A correlation in the Blume–Emery–Griffiths model on the square–octagon lattice

The infinite square–octagon lattice has sites A, B, C and D in each cell (x,y). The bonds are A–B, A–C, A–D(0,−1), B–C(−1,0), B–D, C–D and their translates, where a bare letter means cell 0. Each site has a spin σ = +1, 0 or −1. The Boltzmann weight has a factor 6^(σᵢσⱼ) · (1/3)^(σᵢ²σⱼ²) for each bond and (1/2)^(σᵢ²) for each site. Bound ⟨σᵢσⱼ⟩ on sites A and B, averaged over the lattice's symmetries, in any periodic Gibbs state.

Bounds are rounded outwards (lower ones down, upper ones up), and the gaps between them come from the printed numbers.

Averaging over lattice symmetries and reversing all spins keeps a state Gibbs. In a Gibbs state any finite set of free sites has Boltzmann probabilities given its boundary (the Dobrushin–Lanford–Ruelle equations), but the boundary's distribution is unknown. So any quantity's average lies between its least and greatest conditional mean, and terms that average to zero by symmetry may be added to it first. The tables give these conditional means, with one boundary state for each distinct row of means, and in each ⟨X⟩ is the wanted average.

Let site 0 = A be free, with the boundary 1 = B, 2 = C, 3 = D(0,−1). Take X = (σ₀σ₁ + σ₀σ₂)/2, Y = σ₀² and V = (σ₁² + σ₂²)/2. By symmetry ⟨Y⟩ = ⟨V⟩.
boundary | odds +:0:− | X | Y | V | X + (8/7)(Y − V)
+++ | 46656:11664:1 | 0.800 | 0.800 | 1 | 0.571
++0 | 1296:648:1 | 259/389 | 0.667 | 1 | 0.285
++− | 36:324:1 | 35/361 | 37/361 | 1 | −0.929
+0+ | 1296:648:1 | 259/778 | 0.667 | 1/2 | 0.524
+00 | 36:36:1 | 35/146 | 37/73 | 1/2 | 0.248
+0− | 1:18:1 | 0 | 1/10 | 1/2 | −0.457
+−+ | 36:324:1 | 0 | 37/361 | 1 | −1.026
+−0 | 1:18:1 | 0 | 1/10 | 1 | −1.029
00+ | 36:36:1 | 0 | 37/73 | 0 | 296/511
000 | 1:2:1 | 0 | 1/2 | 0 | 0.571
X is least at +0−, +−+ and three other rows, so ⟨X⟩ ≥ 0. X + (8/7)(Y − V) is greatest at 00+, so ⟨X⟩ ≤ 296/511.

Let sites 0 = A and 1 = B be free, with the boundary 2 = C, 3 = D(0,−1), 4 = C(−1,0), 5 = D. Take X = σ₀σ₁, Y = (σ₀² + σ₁²)/2, V = (σ₂² + σ₃² + σ₄² + σ₅²)/4 and W = σ₂σ₅. By symmetry ⟨Y⟩ = ⟨V⟩ and ⟨X⟩ = ⟨W⟩.
boundary | X | Y | V | W | X − (5/12)(Y − V) + (1/6)(X − W) | X + (7/15)(Y − V) + (1/22)(X − W)
++++ | 0.615 | 0.769 | 1 | 1 | 0.647 | 0.490
+++0 | 0.4976 | 0.6869 | 3/4 | 0 | 0.607 | 0.4908
+++− | 0.065 | 0.385 | 1 | −1 | 0.499 | −0.174
++0+ | 0.4976 | 0.6869 | 3/4 | 1 | 0.440 | 0.445
++00 | 0.321 | 0.587 | 1/2 | 0 | 0.338 | 0.376
++0− | 0.001 | 0.409 | 3/4 | −1 | 0.310 | −0.113
++−+ | 0.065 | 0.385 | 1 | 1 | 0.165 | −0.265
++−0 | 0.001 | 0.409 | 3/4 | 0 | 0.143 | −0.158
++−− | −0.040 | 0.427 | 1 | −1 | 0.359 | −0.264
+0+0 | 0.3949 | 0.5993 | 1/2 | 0 | 0.419 | 0.459
+0+− | 0.049 | 0.304 | 3/4 | −1 | 0.410 | −0.111
+00+ | 0.395 | 0.599 | 1/2 | 1 | 0.253 | 0.414
+000 | 0.2447 | 0.5069 | 1/4 | 0 | 0.178 | 0.376
+00− | 0.0172 | 0.3707 | 1/2 | −1 | 0.241 | 0.003
+0−+ | 0.049 | 0.304 | 3/4 | 1 | 0.076 | −0.202
+0−0 | 0.017 | 0.371 | 1/2 | 0 | 0.074 | −0.042
+−+0 | 0.049 | 0.304 | 3/4 | 0 | 0.243 | −0.157
+−+− | 35/3601 | 0.100 | 1 | −1 | 0.553 | −0.364
+−00 | 5/103 | 31/103 | 1/2 | 0 | 0.140 | −0.042
+−−+ | 35/3601 | 0.100 | 1 | 1 | 0.220 | −0.455
0000 | 7/29 | 73/145 | 0 | 0 | 25/348 | 0.487
X − (5/12)(Y − V) + (1/6)(X − W) is least at 0000, so ⟨X⟩ ≥ 25/348. X + (7/15)(Y − V) + (1/22)(X − W) is greatest at +++0, so ⟨X⟩ ≤ 0.4908.

Let sites 0 = A, 1 = B and 2 = C be free, with the boundary 3 = D(0,−1), 4 = C(−1,0), 5 = D, 6 = B(1,0). Take X = (σ₀σ₁ + σ₀σ₂)/2, Y = σ₀², V = (σ₁² + σ₂² + σ₃² + σ₄² + σ₅² + σ₆²)/6 and W = σ₃². By symmetry ⟨Y⟩ = ⟨V⟩ and ⟨Y⟩ = ⟨W⟩.
boundary | X | Y | V | W | X − (8/15)(Y − V) + (1/16)(Y − W) | X + (2/5)(Y − V) + (1/8)(Y − W)
++++ | 0.5874 | 0.7354 | 0.9214 | 1 | 0.670 | 0.4799
+++0 | 0.520 | 0.712 | 0.730 | 1 | 0.512 | 0.477
+++− | 0.2794 | 0.6270 | 0.8082 | 1 | 0.353 | 0.160
++0+ | 0.456 | 0.687 | 0.705 | 1 | 0.446 | 0.410
++00 | 0.3430 | 0.6026 | 0.5173 | 1 | 0.273 | 0.327
++0− | 0.1513 | 0.4546 | 0.6502 | 1 | 0.222 | 0.005
++−+ | 0.049 | 0.508 | 0.700 | 1 | 0.121 | −0.089
++−0 | 0.0266 | 0.3713 | 0.5786 | 1 | 0.098 | −0.135
++−− | 0.0147 | 0.2951 | 0.7706 | 1 | 0.224 | −0.264
+0+0 | 0.456 | 0.687 | 0.538 | 1 | 0.357 | 0.476
+0+− | 0.227 | 0.600 | 0.617 | 1 | 0.211 | 0.170
+000 | 0.246 | 0.514 | 0.335 | 1 | 0.120 | 0.257
+00− | 0.098 | 0.374 | 0.479 | 1 | 0.115 | −0.022
+0−0 | 0.030 | 0.265 | 0.475 | 1 | 0.096 | −0.146
+0−− | 0.0317 | 0.2138 | 0.6724 | 1 | 0.227 | −0.250
+−0− | 0.02977 | 0.26530 | 0.64142 | 1 | 0.184 | −0.213
+−−− | 0.03976 | 0.17687 | 0.87043 | 1 | 0.358 | −0.341
0+++ | 0.449 | 0.593 | 0.742 | 0 | 0.566 | 0.464
0++0 | 0.385 | 0.572 | 0.548 | 0 | 0.408 | 0.466
0++− | 0.185 | 0.505 | 0.629 | 0 | 0.283 | 0.199
0+0+ | 0.3248 | 0.5547 | 0.5192 | 0 | 0.341 | 0.408
0+00 | 0.245 | 0.507 | 0.336 | 0 | 0.185 | 0.377
0+0− | 0.149 | 0.448 | 0.484 | 0 | 0.196 | 0.191
0+−+ | 0.0486 | 0.5014 | 0.5337 | 0 | 0.097 | 0.098
0+−0 | 0.147 | 0.504 | 0.435 | 0 | 0.142 | 0.238
00+0 | 0.325 | 0.555 | 0.353 | 0 | 0.252 | 0.475
0000 | 0.24303 | 0.50690 | 0.16782 | 0 | 0.09387 | 0.442
X − (8/15)(Y − V) + (1/16)(Y − W) is least at 0000, so ⟨X⟩ ≥ 0.0938. X + (2/5)(Y − V) + (1/8)(Y − W) is greatest at ++++, so ⟨X⟩ ≤ 0.4799.

Using every such identity gives a linear program for the boundary states' probabilities. Each row below adds one set of free sites, which replaces any that it contains. Gaps are relative to |⟨σᵢσⱼ⟩|, which is 0.301 at the Monte Carlo estimate.
region added | unknowns | ⟨σᵢσⱼ⟩ ≥ | ⟨σᵢσⱼ⟩ ≤ | gap | time
each single site | 10 | 0.000 | 0.572 | 190% | <0.01 s
A, B | 25 | 0.091 | 0.478 | 129% | <0.01 s
D(0,−1), A | 42 | 0.091 | 0.478 | 129% | 0.01 s
A, B, C | 45 | 0.172 | 0.450 | 92% | 0.02 s
B(0,−1), D(0,−1), A | 150 | 0.186 | 0.436 | 83% | 0.07 s
A, B, C, D | 135 | 0.186 | 0.436 | 83% | 0.05 s
A, B, C, D, A(0,1) | 70 | 0.216 | 0.411 | 65% | 0.1 s
A, B, C, D, A(0,1), B(0,1) | 365 | 0.237 | 0.381 | 48% | 4 s

In row 6, the range is [0.035, 0.551] from one region and its own symmetries alone, [0.173, 0.460] with identities between single sites and [0.182, 0.436] with those between pairs. With the weight 6^(σᵢσⱼ) changed to w^(σᵢσⱼ), row 6 gives [0.054, 0.061] at w = 5/2, [0.111, 0.167] at w = 4, [0.289, 0.858] at w = 10 and [0.396, 0.986] at w = 20.